Two-sided bounds for a Dirac particle in the Deutsch potential

In the continuum in three dimensions (ħ = c = 1, unit mass), the radial Dirac equations are G′ + κG/r = (1 + E − V)F and F′ − κF/r = (1 − E + V)G, with V = −0.9(1 − e^(−4r))/r. Bound the lowest level above −1 for κ = −1 (1s1/2), κ = −2 (2p3/2) and κ = 1 (2p1/2). Errors are relative to the binding energy 1 − E.

Bounds are rounded outwards (lower ones down, upper ones up). Errors come from the printed numbers.

Eliminating F shows that Q = ∫[(G′ + κG/r)²/(1 + E − V) + (1 − E + V)G²] dr vanishes on an eigenfunction. Its denominator is positive for E > −1, as V ≤ 0. Completing the square with any guess y(r) for −F/G gives Q ≥ ∫(1 + y²)(L − E)G² dr, where L = V + (1 − y² + y′ − 2κy/r)/(1 + y²). So E ≥ inf L. Since Q falls as E rises, any G with Q < 0 at a trial energy under 1 puts a level below it (Talman's minimax). Averages are taken in G². From a simple start, and with coefficients from convex optimization, each step adds the term that does best and can be rounded and proved in interval arithmetic, with near ties going to the shorter formula. A few of the others, picked by rank, are compared with it, using unrounded and uncertified optima. The tables give L at a few radii, the lower bound's error, and the time to round and prove it. Errors are measured from the middle of a validated node count's interval.

Take κ = −1 (1s1/2). As V ≥ −0.9/r, E ≥ √(1 − 0.9²) ≥ 0.435 (49%).
1. With y = 0.5, L = V + (0.75 + 1/r)/1.25 ≥ 0.515, tightest at r ≈ 0.94.
2. Adding e^(−2r) removes 92% of the error. That gain would be 96% as large with r/(0.04 + r²) and 40% with r e^(−2r). With y = 0.43 − 0.378e^(−2r), y′ + 2y/r = 0.86/r + 0.756(r − 1)e^(−2r)/r and L ≥ 0.6133, tightest at r ≈ 0.38 and 1.5.
3. Adding 1/(0.5 + r) removes 49% of the error. That gain would be 91% as large with r e^(−r) and 26% with r/(0.0025 + r²). With y = 0.48 − 0.24e^(−2r) − 0.099/(0.5 + r), y′ + 2y/r = 0.96/r + 0.48(r − 1)e^(−2r)/r − 0.396(1 + r)/(r(1 + 2r)²) and L ≥ 0.6175, tightest at r ≈ 0.45 and 2.1.
4. Adding r/√(0.25 + r²) removes 86% of the error. That gain would be 86% as large with r/(0.25 + r²) and 33% with r e^(−5r). With y = 0.38 − 0.143e^(−2r) − 0.1122/(0.5 + r) + 0.10318r/√(0.25 + r²), y′ + 2y/r = 0.76/r + 0.286(r − 1)e^(−2r)/r − 0.4488(1 + r)/(r(1 + 2r)²) + 0.20636(3 + 8r²)/(1 + 4r²)^(3/2) and L ≥ 0.62127, tightest at r ≈ 0.75 and 1.9.
A node count gives 0.621877 < E < 0.621878.
step | L(0.3) | L(0.75) | L(1.5) | L(2.7) | L(5) | error | time
1 | 1.170 | 0.526 | 0.535 | 0.563 | 0.580 | 28% | 9 ms
2 | 0.6182 | 0.6203 | 0.6134 | 0.6276 | 0.6531 | 2.3% | 70 ms
3 | 0.6307 | 0.6230 | 0.6196 | 0.6186 | 0.6232 | 1.2% | 0.1 s
4 | 0.62406 | 0.62127 | 0.62147 | 0.62187 | 0.62346 | 0.16% | 0.3 s
G = r e^(−0.9r) has ⟨V⟩ = −3078/4205 ≈ −0.7319857 and ⟨0.9²/(1.62252 − V)⟩ ≈ 0.3545055, whose sum is below −0.37748, so E ≤ 0.62252 (0.17%). G = r e^(−0.915√(r² + 0.0225)) has ⟨V⟩ ≈ −0.7359843 and ⟨(0.915r/√(0.0225 + r²))²/(1.62238 − V)⟩ ≈ 0.3583613, whose sum is below −0.37762, so E ≤ 0.62238 (0.13%). The Schrödinger equation gives about 0.6531, rest mass included, which these bounds exclude even without the node count.

Take κ = −2 (2p3/2). As V ≥ −0.9/r, E ≥ √(1 − (0.9/2)²) ≥ 0.89302 (0.46%).
1. With y = 0.2377, L = V + (0.94349871 + 0.9508/r)/1.05650129 ≥ 0.89302, tightest at r ≈ 3.1.
2. Adding r/√(0.25 + r²) removes 25% of the error. That gain would be 82% as large with r e^(−2r). With y = 0.17 + 0.06756r/√(0.25 + r²), y′ + 4y/r = 0.68/r + 0.13512(5 + 16r²)/(1 + 4r²)^(3/2) and L ≥ 0.89314, tightest at r ≈ 1.8 and 25.
3. Adding r/√(4 + r²) removes 80% of the error. That gain would be 81% as large with e^(−2r). With y = 0.02 + 0.2265r/√(0.25 + r²) − 0.0096r/√(4 + r²), y′ + 4y/r = 0.08/r + 0.453(5 + 16r²)/(1 + 4r²)^(3/2) − 0.0384(5 + r²)/(4 + r²)^(3/2) and L ≥ 0.893434, tightest at r ≈ 4.8.
A node count gives 0.8935088 < E < 0.8935089.
step | L(1) | L(2.8) | L(4.7) | L(7.5) | L(10) | error | time
1 | 0.9095 | 0.89303 | 0.89303 | 0.89303 | 0.89304 | 0.46% | 20 ms
2 | 0.90236 | 0.89330 | 0.89325 | 0.89319 | 0.89317 | 0.35% | 0.1 s
3 | 0.894372 | 0.893549 | 0.893435 | 0.893473 | 0.893514 | 0.070% | 0.2 s
G = r² e^(−0.5r) has ⟨V⟩ ≈ −0.2246400 and ⟨0.5²/(1.89375 − V)⟩ ≈ 0.1183861, whose sum is below −0.10625, so E ≤ 0.89375 (0.23%). G = r^1.85 e^(−0.461r) has ⟨V⟩ ≈ −0.22381386 and ⟨(0.15/r + 0.461)²/(1.893526 − V)⟩ ≈ 0.11733968, whose sum is below −0.106474, so E ≤ 0.893526 (0.016%).

Take κ = 1 (2p1/2).
1. With y = −0.55/r + 0.05, y′ − 2y/r = 1.65/r² − 0.1/r and L ≥ 0.798, tightest at r ≈ 2.1.
2. Adding r/(1 + r) removes 98% of the error. That gain would be 95% as large with 1/(0.5 + r). With y = −0.47/r − 0.75 + 1.0132r/(1 + r), y′ − 2y/r = 1.41/r² + 1.5/r − 1.0132(1 + 2r)/(1 + r)² and L ≥ 0.8665, tightest at r ≈ 0.90 and 3.7.
3. Adding r/√(1 + r²) removes 87% of the error. That gain would be 98% as large with r/(0.25 + r²). With y = −0.546/r − 0.568 + 0.953r/(1 + r) − 0.11984r/√(1 + r²), y′ − 2y/r = 1.638/r² + 1.136/r − 0.953(1 + 2r)/(1 + r)² + 0.11984(1 + 2r²)/(1 + r²)^(3/2) and L ≥ 0.86758, tightest at r ≈ 1.2 and 4.0.
A node count gives 0.867741 < E < 0.867742.
step | L(0.6) | L(1.8) | L(3.5) | L(5.9) | L(10) | error | time
1 | 1.300 | 0.804 | 0.825 | 0.874 | 0.916 | 53% | 80 ms
2 | 0.8743 | 0.8680 | 0.8666 | 0.8671 | 0.8681 | 0.94% | 0.2 s
3 | 0.87002 | 0.86782 | 0.86760 | 0.86769 | 0.86796 | 0.12% | 0.3 s
G = r² e^(−0.65r) has ⟨V⟩ ≈ −0.291441 and ⟨(3/r − 0.65)²/(1.8715 − V)⟩ ≈ 0.162836, whose sum is below −0.1285, so E ≤ 0.8715 (2.8%). G = r^1.54 e^(−0.517r) has ⟨V⟩ ≈ −0.2998359 and ⟨(2.54/r − 0.517)²/(1.86807 − V)⟩ ≈ 0.1678965, whose sum is below −0.13193, so E ≤ 0.86807 (0.25%).

Without the node counts, the best bounds above put E(−2) − E(−1) between 0.2710 and 0.2723, and E(1) − E(−2) between −0.02595 and −0.02536, which fixes the sign of this spin–orbit splitting.